LiH³⁺ at a bond length of 3, lowest π state: a lower bound from the local energy of a combination of Slater functions

An electron moves around these fixed nuclei, with positions (x, y, z) in bohr:
  1: charge 3 at (0, 0, −0.11)
  2: charge 1 at (0, 0, 2.89)
E is the lowest level that is odd in x. In atomic units, without the constant repulsion between the nuclei, H = −∇²/2 + V, where V is the sum over the nuclei of −(charge)/(distance from the nucleus). The lowest such state is χ = x times a positive function, as it has no nodes beyond those that its symmetry forces. Since ∇²χ = 0, ∇²(χf) = χΔf, where Δf = ∇²f + 2∇χ·∇f/χ.
A variational calculation with many Gaussians gives E ≈ −1.4418 (computed). The task is to prove a lower bound without a basis set.

Terms that are alike share a coefficient, and are written as sums:
  Σ is over all the nuclei
  Σ_A is over nucleus 1
  Σ_B is over nucleus 2
  Σ_K is over the pair (1, 2), 3.0 apart
Inside a sum, a is the electron's distance from the first nucleus and b from the second. So |∇a| = 1 and Δa = 4/a, and c = ∇a·∇b is the cosine of the angle between the directions to the two nuclei. Also r² = x² + y² + z².

For a positive function P, which may have cusps but no kink across a surface, the local energy of φ = χP is
  W = Hφ/φ = V − ΔP/(2P).
For any state ψ of this symmetry, integration by parts gives ⟨ψ|H − W|ψ⟩ = ∫|∇ψ − ψ∇φ/φ|²/2 ≥ 0, so E ≥ inf W (Barta's inequality). If P is a linear combination of fixed functions, W ≥ a given bound is one linear constraint on the coefficients for each point, so the best bound comes from linear programs, and needs no integrals. Only a few constraints are active. Adding a multiple of f to P changes W at the rate ((V − W)f − Δf/2)/P. The sum of these rates, weighted by the active constraints' Lagrange multipliers, is the rate at which the best bound starts to change, so it gives the coefficient's sign. The exception is an f that outgrows P far away, as a negative coefficient would then make P negative. Limits are for ε → 0⁺. Where W diverges, the constraint is that its leading coefficient is not negative, and the rates are those of that coefficient. The rates use the printed coefficients. Multipliers and optimized values are only computed. The multipliers add up to 1, apart from those where W diverges, and negligible ones are left out. “Proved” means that P > 0 and W ≥ the bound were verified for all configurations by interval arithmetic on boxes, with 1/r as a coordinate far away, and with each pole bounded through its coefficient. Proved bounds are rounded down, and the gaps and their percentages come from the bounds and E as printed.

Far away, W tends to −k²/2 if P falls off as exp(−kr), so the bound can only approach E if k ≤ √(−2E) ≈ 1.70. Start with equal orbitals on all the nuclei, P = Σ(exp(−1.4a)). At a nucleus, W has a pole with coefficient 2.8/P minus the charge. For one nucleus of each kind:
  nucleus 1: P ≈ 1.015, coefficient −0.241
  nucleus 2: P ≈ 1.015, coefficient 1.759
A negative pole leaves W unbounded below, so this gives no bound.

Each new term comes from a scan of simple ones, with exponents and constants sized from the variational calculation. Every candidate in turn is added, with all the coefficients roughly optimized, and is set aside if that fails or makes them very large. One of the rest is picked by how close its bound comes to the computed E, with a penalty for a long formula. The other candidates shown are sampled afterwards, favouring those that gain, but leaving out any that beat it or nearly tie. Pairs of the candidates shown are tried too, though some may be skipped. A pair is kept only if it looks clearly better than those tried that include the term picked and have no tiny coefficient. The search also tries dropping a term that it added earlier. These tries are reported only when they are adopted.

Round 1. About 60 candidates are tried for a term βf, including these:
  f = Σ_A(exp(−1.4a)/(5 + a)), Δf = Σ_A((−5.6/(a(5 + a)) + 1.96/(5 + a) − 4/(a(5 + a)²) + 2.8/(5 + a)² + 2/(5 + a)³) exp(−1.4a)).
  f = Σ_K((b − a) exp(−1.4b)), Δf = Σ_K((−4/a + 4/b − 8.4 + 5.6a/b − 1.96a + 1.96b + 2.8c) exp(−1.4b)).
  f = Σ_A(a³ exp(−1.4a)), Δf = Σ_A((18a − 14a² + 1.96a³) exp(−1.4a)). It outgrows P far away, so β ≥ 0.
  f = Σ_K(exp(−0.7a − 0.7b)/(a + b)), Δf = Σ_K((−2.8/(a(a + b)) − 2.8/(b(a + b)) + 0.98(1 + c)/(a + b) − 4/(a(a + b)²) − 4/(b(a + b)²) + 2.8(1 + c)/(a + b)² + 4(1 + c)/(a + b)³) exp(−0.7a − 0.7b)).
  f = Σ_A(exp(−1.4a)/(1 + a)), Δf = Σ_A((−5.6/(a(1 + a)) + 1.96/(1 + a) − 4/(a(1 + a)²) + 2.8/(1 + a)² + 2/(1 + a)³) exp(−1.4a)).
  f = Σ_A(a exp(−2a)), Δf = Σ_A((4/a − 12 + 4a) exp(−2a)).
  f = Σ_K(b² exp(−1.4a)), Δf = Σ_K((10 − 5.6b²/a + 1.96b² − 5.6bc) exp(−1.4a)). It outgrows P far away, so β ≥ 0.
With all the coefficients optimized again:
  f | best β | bound
  Σ_A(exp(−1.4a)/(5 + a)) | 22 | −1.80
  Σ_K((b − a) exp(−1.4b)) | −2.3 | −5.81
  Σ_A(a³ exp(−1.4a)) | no bound
  Σ_K(exp(−0.7a − 0.7b)/(a + b)) | no bound
  Σ_A(exp(−1.4a)/(1 + a)) | 3.3 | −1.88
  Σ_A(a exp(−2a)) | −0.12 | −1.98
  Σ_K(b² exp(−1.4a)) | no bound
Keep Σ_A(exp(−1.4a)/(5 + a)), so that P = Σ(exp(−1.4a)) + β Σ_A(exp(−1.4a)/(5 + a)).
With β = 20, E ≥ −1.81 is proved, which leaves a gap of 0.37 to the computed E.
At the optimum, the active constraint is:
  (1) (0, 0, 1.4), 1.5 from nuclei 1 and 2: multiplier 1

Round 2. About 60 candidates are tried for a term γf, including these:
  f = Σ_K(exp(−2a − 2b)), Δf = Σ_K((−8/a − 8/b + 8 + 8c) exp(−2a − 2b)).
  f = Σ_K(ab exp(−0.7a − 0.7b)), Δf = Σ_K((4a/b + 4b/a − 1.4a(3 + c) − 1.4b(3 + c) + 2c + 0.98ab(1 + c)) exp(−0.7a − 0.7b)). It outgrows P far away, so γ ≥ 0.
  f = Σ_A(exp(−2a)), Δf = Σ_A((4 − 8/a) exp(−2a)).
  f = Σ_K(exp(−0.7a − 1.4b)), Δf = Σ_K((−2.8/a − 5.6/b + 2.45 + 1.96c) exp(−0.7a − 1.4b)).
  f = Σ_K(exp(−a − b)), Δf = Σ_K((−4/a − 4/b + 2 + 2c) exp(−a − b)).
  f = z exp(−2√(2 + r²)), Δf = (4r²z/(2 + r²) + 2r²z/((2 + r²)√(2 + r²)) − 14z/√(2 + r²)) exp(−2√(2 + r²)).
One more from the sample is left out, because its weighted sum of rates is unreliable.
With all the coefficients optimized again:
  f | rate at (1) | best γ | bound
  Σ_K(exp(−2a − 2b)) | 0.018 | 49 | −1.63
  Σ_K(ab exp(−0.7a − 0.7b)) | −0.15 | no gain (meaning under about 1% of what is left to gain)
  Σ_A(exp(−2a)) | −0.017 | −0.83 | −1.79
  Σ_K(exp(−0.7a − 1.4b)) | 0.12 | 120 | −1.54
  Σ_K(exp(−a − b)) | 0.15 | 110 | −1.50
  z exp(−2√(2 + r²)) | 0.060 | 4.0 | −1.59
Keep Σ_K(exp(−a − b)), so that P = Σ(exp(−1.4a)) + β Σ_A(exp(−1.4a)/(5 + a)) + γ Σ_K(exp(−a − b)).
With γ = 100 and β = 400, E ≥ −1.497 is proved, which leaves a gap of 0.055.
At the optimum, the active constraints are:
  (1) (1.4, 0, 0.4), 1.5 from nucleus 1: multiplier 0.97
  (2) (2.9, 0, 3), 2.9 from nucleus 2: multiplier 0.03

Round 3. About 60 candidates are tried for a term δf, including these:
  f = Σ_K((a² − b²) exp(−2a)), Δf = Σ_K((−16a + 8b²/a + 4a² − 4b² + 8bc) exp(−2a)).
  f = Σ_K(exp(−1.4b)/(1 + a)), Δf = Σ_K((−5.6/(b(1 + a)) + 1.96/(1 + a) − 4/(a(1 + a)²) + 2.8c/(1 + a)² + 2/(1 + a)³) exp(−1.4b)).
  f = Σ_A(a² exp(−4a)), Δf = Σ_A((10 − 32a + 16a²) exp(−4a)).
  f = z exp(−2√(2 + r²)).
With all the coefficients optimized again:
  f | rates at (1), (2) | weighted sum | best δ | bound
  Σ_K((a² − b²) exp(−2a)) | 0.029, 0.0027 | 0.028 | 0.43 | −1.481
  Σ_K(exp(−1.4b)/(1 + a)) | −0.00047, 0.0045 | −0.00032 | −4.9 | −1.486
  Σ_A(a² exp(−4a)) | −0.00024, −0.000014 | −0.00023 | −5.9 | −1.495
  z exp(−2√(2 + r²)) | 0.00099, 0.000069 | 0.00096 | 12 | −1.471
Keep z exp(−2√(2 + r²)), so that P = Σ(exp(−1.4a)) + β Σ_A(exp(−1.4a)/(5 + a)) + γ Σ_K(exp(−a − b)) + δz exp(−2√(2 + r²)).
With δ = 10, γ = 15 and β = 141, E ≥ −1.472 is proved, which leaves a gap of 0.030.
At the optimum, the active constraints are:
  (1) (1.3, 0, 0.2), 1.3 from nucleus 1: multiplier 0.58
  (2) (2, 0, 1.6), 2.4 from nucleus 2: multiplier 0.25
  (3) (0, 0, −1.6), 1.5 from nucleus 1: multiplier 0.17

Round 4. So far k = 1.4. Try other values in P = Σ(exp(−ka)) + β Σ_A(exp(−ka)/(5 + a)) + γ Σ_K(exp(−a − b)) + δz exp(−2√(2 + r²)), optimizing the coefficients for each:
  k = 1.2: no bound
  k = 1.3: −1.6699
  k = 1.4: −1.4712
  k = 1.5: set aside (meaning that the optimization failed, or made a coefficient far larger)
  k = 1.6: −1.5504
So k stays at 1.4.

Round 5. About 55 candidates are tried for a term ηf, including these:
  f = Σ_A(a exp(−2a)).
  f = Σ_A(exp(−4a)), Δf = Σ_A((16 − 16/a) exp(−4a)).
  f = Σ_B(a³ exp(−1.4a)), Δf = Σ_B((18a − 14a² + 1.96a³) exp(−1.4a)). It outgrows P far away, so η ≥ 0.
  f = Σ_A(exp(−1.4a)/(1 + a)).
With all the coefficients optimized again:
  f | rates at (1), (2), (3) | weighted sum | best η | bound
  Σ_A(a exp(−2a)) | 0.0063, −0.0020, 0.010 | 0.0049 | 1.4 | −1.4638
  Σ_A(exp(−4a)) | −0.0039, −0.00020, −0.0033 | −0.0029 | −1.1 | −1.4686
  Σ_B(a³ exp(−1.4a)) | −0.0799, 0.203, −0.0404 | −0.0025 | no gain
  Σ_A(exp(−1.4a)/(1 + a)) | −0.0023, −0.0027, −0.00095 | −0.0022 | −3.1 | −1.4652
Keep Σ_A(a exp(−2a)), so that P = Σ(exp(−1.4a)) + β Σ_A(exp(−1.4a)/(5 + a)) + γ Σ_K(exp(−a − b)) + δz exp(−2√(2 + r²)) + η Σ_A(a exp(−2a)).
With η = 1.4, δ = 8.5, γ = 15 and β = 110, E ≥ −1.465 is proved, which leaves a gap of 0.023.
At the optimum, the active constraints are:
  (1) (2.2, 0, 1.5), 2.6 from nucleus 2: multiplier 0.46
  (2) (1.2, 0, 0), 1.2 from nucleus 1: multiplier 0.33
  (3) (0, 0, −1.6), 1.5 from nucleus 1: multiplier 0.14
  (4) (0, 0, 0.4), 0.51 from nucleus 1: multiplier 0.07

Round 6. About 55 candidates are tried for a term ζf, including these:
  f = Σ_K(exp(−0.7a − 1.4b)).
  f = Σ_K((b − a) exp(−1.4b)).
  f = exp(−2√(2 + r²)), Δf = (4r²/(2 + r²) + 2r²/((2 + r²)√(2 + r²)) − 10/√(2 + r²)) exp(−2√(2 + r²)).
  f = Σ_B(exp(−1.4a)), Δf = Σ_B((1.96 − 5.6/a) exp(−1.4a)).
With all the coefficients optimized again:
  f | rates at (1), (2), (3), (4) | weighted sum | best ζ | bound
  Σ_K(exp(−0.7a − 1.4b)) | −0.00013, −0.0011, −0.00042, −0.0022 | −0.00064 | −10 | −1.4589
  Σ_K((b − a) exp(−1.4b)) | 0.046, −0.0024, −0.0021, −0.0089 | 0.019 | 0.22 | −1.4605
  exp(−2√(2 + r²)) | −0.00091, 0.0018, 0.0012, −0.0075 | −0.00018 | −5.1 | −1.4633
  Σ_B(exp(−1.4a)) | 0.0041, −0.0047, −0.00096, −0.012 | −0.00064 | no gain
Keep Σ_K(exp(−0.7a − 1.4b)), so that P = Σ(exp(−1.4a)) + β Σ_A(exp(−1.4a)/(5 + a)) + γ Σ_K(exp(−a − b)) + δz exp(−2√(2 + r²)) + η Σ_A(a exp(−2a)) + ζ Σ_K(exp(−0.7a − 1.4b)).
With ζ = −10, η = 1.5, δ = 7, γ = 20 and β = 101, E ≥ −1.4594 is proved, which leaves a gap of 0.018.

So far, P = Σ(exp(−1.4a)) + 101 Σ_A(exp(−1.4a)/(5 + a)) + 20 Σ_K(exp(−a − b)) + 7z exp(−2√(2 + r²)) + 1.5 Σ_A(a exp(−2a)) − 10 Σ_K(exp(−0.7a − 1.4b))
gives E ≥ −1.4594. The gap is 1.2% of the binding energy, −E.

The search went further. Those steps are left out, as each gained little or was not proved, but they did lead to a better bound. The best one proved is E ≥ −1.4571, which leaves a gap of 0.015, and comes from
  P = Σ(exp(−1.4a)) + 452 Σ_A(exp(−1.4a)/(5 + a)) + 65 Σ_K(exp(−a − b)) + 32z exp(−2√(2 + r²)) + 7 Σ_A(a exp(−2a)) − 27 Σ_K(exp(−0.7a − 1.4b)) + 4 Σ_K(exp(−0.28a − 1.12b)).